Counting the bound states of the well r²e^(−r²)

In the continuum in three dimensions, H = −∇² + V(r) (ħ = 1, mass ½), with V(r) = −200r²e^(−r²). For E = 0, −30 and −50, limit the number N(ℓ) of levels below E with angular momentum ℓ, and the total Σ(2ℓ + 1)N(ℓ).

Limits and their constants are rounded outwards to the digits shown (lower ones down, upper ones up), before being turned into whole counts. The tables' limits and the percentages come from the printed numbers.

In t = ln r, N(ℓ) counts the levels of −d²/dt² − q below −λ², where λ = ℓ + ½ and q = r²(E − V). At E = 0, q = 200r⁴e^(−r²), which peaks at r ≈ 1.4. As q ≤ 108.27 ≤ 10.5², only ℓ ≤ 9 can count (Hardy). Each nodal interval needs its own share of ∫q₊^p dt, where q₊ = max(q, 0) (Bargmann for p = 1, otherwise Glaser–Martin–Grosse–Thirring):
∫q₊ dt = 100, times 1/2, gives N ≤ 50.00/λ
∫q₊² dt = 7500, times 3/16, gives N ≤ 1407/λ³
∫q₊⁴ dt = 61523437.5, times 945/8192, gives N ≤ 7098000/λ⁷
Solvable wells in t, with y ∝ r^b, give both limits. Morse's c + A(2y − y²) has ⌈(√A − √(λ² − c))/|b| − ½⌉ levels. Pöschl and Teller's c + Ay/(1 + y)² has ⌈(√(A + b²/4) − 2√(λ² − c))/b − ½⌉ levels. A negative count means none. Interval arithmetic proves:
(a) Aimed at ℓ = 6, y = (r/1.4)^(2/3) allows q ≥ −550.3 + 650(2y − y²), so N ≥ ⌈37.742 − 3√(λ² + 550.3)/2⌉.
(b) Aimed at ℓ = 0, y = (r/1.6)² allows q ≥ −7.56 + 93(2y − y²), so N ≥ ⌈4.321 − √(λ² + 7.56)/2⌉.
(c) Aimed at ℓ = 6, y = (r/1.4)⁴ allows q ≤ 8.6 + 400y/(1 + y)², so N ≤ ⌈4.525 − √(λ² − 8.6)/2⌉ for λ² > 8.6.
(d) Aimed at ℓ = 0, y = (r/1.3)⁴ allows q ≤ 0.03 + 520y/(1 + y)², so N ≤ ⌈5.223 − √(λ² − 0.03)/2⌉.
The table has the three integral limits that depend on λ, which are to be rounded down, and the lettered ones, which are to be rounded up. Then come the range that all the limits prove, and the true N from a validated node count.
ℓ | p=1 | p=2 | p=4 | (a) | (b) | (c) | (d) | proved | N
0 | 100 | 11300 | 909000000 | 2.54 | 2.92 | none | 4.99 | 3–5 | 4
1 | 33.4 | 417 | 416000 | 2.48 | 2.75 | none | 4.48 | 3–5 | 4
2 | 20.0 | 90.1 | 11700 | 2.35 | 2.46 | none | 3.98 | 3–4 | 4
3 | 14.3 | 32.9 | 1110 | 2.16 | 2.09 | 3.57 | 3.48 | 3–4 | 3
4 | 11.2 | 15.5 | 190 | 1.91 | 1.68 | 2.82 | 2.98 | 2–3 | 3
5 | 9.10 | 8.46 | 46.7 | 1.60 | 1.24 | 2.20 | 2.48 | 2–3 | 2
6 | 7.70 | 5.13 | 14.5 | 1.22 | 0.79 | 1.63 | 1.98 | 2 | 2
7 | 6.67 | 3.34 | 5.32 | 0.79 | 0.32 | 1.08 | 1.48 | 1–2 | 1
8 | 5.89 | 2.30 | 2.22 | 0.31 | −0.15 | 0.54 | 0.98 | 1 | 1
9 | 5.27 | 1.65 | 1.02 | −0.23 | −0.63 | 0.01 | 0.48 | 0–1 | 0
The total, 164, is bracketed by 3 + 9 + 15 + 21 + 18 + 22 + 26 + 15 + 17 = 146 and 5 + 15 + 20 + 28 + 27 + 33 + 26 + 30 + 17 + 19 = 220. For ℓ ≤ 9, Bargmann alone allows 956, and all the integrals 747. Numerically, as λ rises from ½, N drops at λ ≈ 2.895, 5.207, 7.370 and 9.435. These have Σλ ≈ 24.907 and Σλ³ ≈ 1405.7, which are 50% and 99.9% of their Lieb–Thirring limits, 50.00 and 1407.

At E = −30, q = 200r⁴e^(−r²) − 30r², which peaks at r ≈ 1.2 and vanishes at 0.424 and 1.73. As q ≤ 55.49 ≤ 7.5², only ℓ ≤ 6 can count. The integrals are about 36.347, 1468.2 and 3236000, so N ≤ 18.18/λ, 275.3/λ³ and 373300/λ⁷.
(a) Aimed at ℓ = 4, y = r/1.2 allows q ≥ −219.3 + 270(2y − y²), so N ≥ ⌈15.931 − √(λ² + 219.3)⌉.
(b) Aimed at ℓ = 0, y = (r/1.3)^(5/2) allows q ≥ −8.33 + 58(2y − y²), so N ≥ ⌈2.546 − 2√(λ² + 8.33)/5⌉.
(c) Aimed at ℓ = 4, y = (r/1.2)⁶ allows q ≤ 9.6 + 196y/(1 + y)², so N ≤ ⌈1.887 − √(λ² − 9.6)/3⌉ for λ² > 9.6.
(d) Aimed at ℓ = 0, y = (r/1.1)⁶ allows q ≤ 344y/(1 + y)², so N ≤ ⌈2.632 − λ/3⌉.
ℓ | p=1 | p=2 | p=4 | (a) | (b) | (c) | (d) | proved | N
0 | 36.4 | 2210 | 47800000 | 1.11 | 1.37 | none | 2.47 | 2–3 | 2
1 | 12.2 | 81.6 | 21900 | 1.04 | 1.24 | none | 2.14 | 2–3 | 2
2 | 7.28 | 17.7 | 612 | 0.91 | 1.01 | none | 1.80 | 2 | 2
3 | 5.20 | 6.43 | 58.1 | 0.71 | 0.73 | 1.35 | 1.47 | 1–2 | 1
4 | 4.04 | 3.03 | 9.991 | 0.45 | 0.40 | 0.80 | 1.14 | 1 | 1
5 | 3.31 | 1.66 | 2.46 | 0.13 | 0.06 | 0.38 | 0.80 | 1 | 1
6 | 2.80 | 1.01 | 0.77 | −0.25 | −0.30 | −0.01 | 0.47 | 0 | 0
The total, 45, is bracketed by 2 + 6 + 10 + 7 + 9 + 11 = 45 and 3 + 9 + 10 + 14 + 9 + 11 = 56.

At E = −50, q = 200r⁴e^(−r²) − 50r², which peaks at r ≈ 1.1 and vanishes at 0.598 and 1.47. As q ≤ 27.12 ≤ 5.5², only ℓ ≤ 4 can count. The integrals are about 13.442, 273.86 and 146415.7, so N ≤ 6.721/λ, 51.35/λ³ and 16890/λ⁷.
(a) Aimed at ℓ = 0, y = (r/1.1)^(3/2) allows q ≥ −66.19 + 90(2y − y²), so N ≥ ⌈5.824 − 2√(λ² + 66.19)/3⌉.
(b) Aimed at ℓ = 0, y = (r/1.1)⁸ allows q ≤ 196y/(1 + y)², so N ≤ ⌈1.321 − λ/4⌉.
ℓ | p=1 | p=2 | p=4 | (a) | (b) | proved | N
0 | 13.5 | 411 | 2170000 | 0.38 | 1.20 | 1–2 | 1
1 | 4.49 | 15.3 | 989 | 0.30 | 0.95 | 1 | 1
2 | 2.69 | 3.29 | 27.7 | 0.14 | 0.70 | 1 | 1
3 | 1.93 | 1.20 | 2.63 | −0.09 | 0.45 | 0–1 | 1
4 | 1.50 | 0.57 | 0.46 | −0.38 | 0.20 | 0 | 0
The total, 16, is bracketed by 1 + 3 + 5 = 9 and 2 + 3 + 5 + 7 = 17.